Closed-form bounds for a C₂₀H₁₄ hydrocarbon with four hexagons in the Hubbard model

The molecule is C₂₀H₁₄, with the SMILES c1ccc(-c2cccc3cc4ccccc4cc23)cc1. Its 20 carbons, numbered in that order, have one π orbital each, and the 23 bonds are 1–2–…–18, 19–20, 1–20, 4–19, 5–18, 9–18 and 11–16. The Hamiltonian is H = −t Σ hᵢⱼ + U Σ nᵢ↑nᵢ↓, where hᵢⱼ = Σσ (c†ᵢσ cⱼσ + h.c.) hops along a bond. Here t = 1 and U = 4, so energies are in units of t.

We bracket E₀, the lowest energy of this finite lattice model with 20 π electrons, from the bond graph and its spectrum. Working figures are rounded, while bounds come from interval arithmetic.

Bounds are rounded outwards (lower ones down, upper ones up), and working figures to the nearest. Gaps and percentages come from the printed bounds, and a percentage after “at least” is rounded down.

The graph is bipartite, with the 10 atoms 1, 3, 5, 7, 9, 11, 13, 15, 17 and 19 on one sublattice and 10 on the other, so by Lieb's theorem the ground state has spin 0. Its adjacency matrix A has no zero eigenvalues, and the eigenvalues are ±x, where y = x² solves y¹⁰ − 23y⁹ + 221y⁸ − … + 64 = 0. So x = 2.47029, 2.18181, 1.92489, 1.48826, 1.41421, 1.19287, 1 (twice), 0.80561 and 0.38125. Dropping the repulsion gives E₀ ≥ −2Σx ≥ −27.719.

Langer and Mattis's bound splits H − 20 by spin, into two copies of Tσ + Σsᵢ(nᵢσ − ½), where Tσ is one spin's hopping and sᵢ = 2nᵢ,−σ − 1 = ±1 is conserved. With s the diagonal matrix of those signs, each is at least −½tr√(A² + 1 − (As + sA)). Changing sign on one sublattice reverses only the last term, so by concavity it can be dropped:
E₀ ≥ 20 − tr√(A² + 1) ≈ 20 − 2(2.6650 + 2.4001 + 2.1691 + 1.7930 + 1.7320 + 1.5566 + 2×1.4142 + 1.2841 + 1.0702) = −14.9970, and the certified bound is E₀ ≥ −14.998.

Counting closed walks avoids the eigenvalues. From tr A² = 46, Jensen's inequality gives E₀ ≥ 20 − 20√(23/10 + 1) ≥ −16.332. The graph has 23 bonds, 32 two-bond paths, 45 three-bond paths, six three-armed stars and four 6-cycles, so tr A⁴ = 2×23 + 4×32 = 174 and tr A⁶ = 2×23 + 12×32 + 6×45 + 12×6 + 12×4 = 820. The Gauss rule with these moments of y = x² has nodes at the roots of 341y² − 2099y + 1861, 1.074 and 5.081, with weights 13.881 and 6.119. It can only overestimate √(y + 1), whose fourth derivative is negative, so E₀ ≥ −15.080, which recovers 94% of the 1.334 that Jensen lost.

For upper bounds, let the two spins fill the negative levels of −A with opposite staggered potentials ±Δ. At Δ = 1.5, with ω = √(x² + Δ²), each eigenvalue ±x contributes −x²/ω to the hopping energy and Δ/ω to the total staggered moment.

x | eigenvalues | ω | x²/ω | Δ/ω
2.47029 | 2 | 2.8900 | 2.1115 | 0.5190
2.18181 | 2 | 2.6477 | 1.7979 | 0.5665
1.92489 | 2 | 2.4403 | 1.5183 | 0.6147
1.48826 | 2 | 2.1130 | 1.0482 | 0.7099
1.41421 | 2 | 2.0616 | 0.9701 | 0.7276
1.19287 | 2 | 1.9165 | 0.7425 | 0.7827
1.00000 | 4 | 1.8028 | 0.5547 | 0.8320
0.80561 | 2 | 1.7026 | 0.3812 | 0.8810
0.38125 | 2 | 1.5477 | 0.0939 | 0.9692

The hopping energy is −19.5460, and the moment per atom is m = 0.74346. Each atom's double occupancy is (1 − mᵢ²)/4, and uneven moments only lower the total, so this spin-density wave's repulsion is at most 20(1 − m²) ≈ 8.9453, and E₀ ≤ −10.600. A self-consistent unrestricted determinant reaches −10.628, with |n↑ − n↓| = 0.78 (10), 0.77 (6, 8, 12, 15, 17), 0.76 (1, 2, 3, 7, 13, 14, 19, 20), 0.68 (4, 5, 18) and 0.67 (9, 11, 16) on the atoms in brackets.

A product of singlets puts the six-electron ground state on the hexagons {1, 2, 3, 4, 19, 20}, {5, 6, 7, 8, 9, 18} and {11, 12, 13, 14, 15, 16} (at most −3.6687 each), and leaves one electron on each of atoms 10 and 17. The other five bonds average to zero, so E₀ ≤ −11.006.

With the product of singlets, −14.998 ≤ E₀ ≤ −11.006, a gap of 36% of that state's binding energy from separate atoms. A matrix-product state of bond dimension 200 reaches −13.027, so at least 50% of that gap is on the upper side. Redoing the closed-form constructions at other U, with Δ retuned (to 0, the free determinant, for U ≤ 2), gives:

U | E₀ ≥ | ≤ spin-density wave | ≤ product of singlets | gap to the best of these
0.5 | −25.365 | −25.218 | −21.825 | 0.58%
1 | −23.291 | −22.718 | −19.803 | 2.5%
2 | −19.848 | −17.718 | −16.228 | 12%
8 | −9.700 | −5.622 | −6.144 | 58%
16 | −5.452 | −2.858 | −3.180 | 71%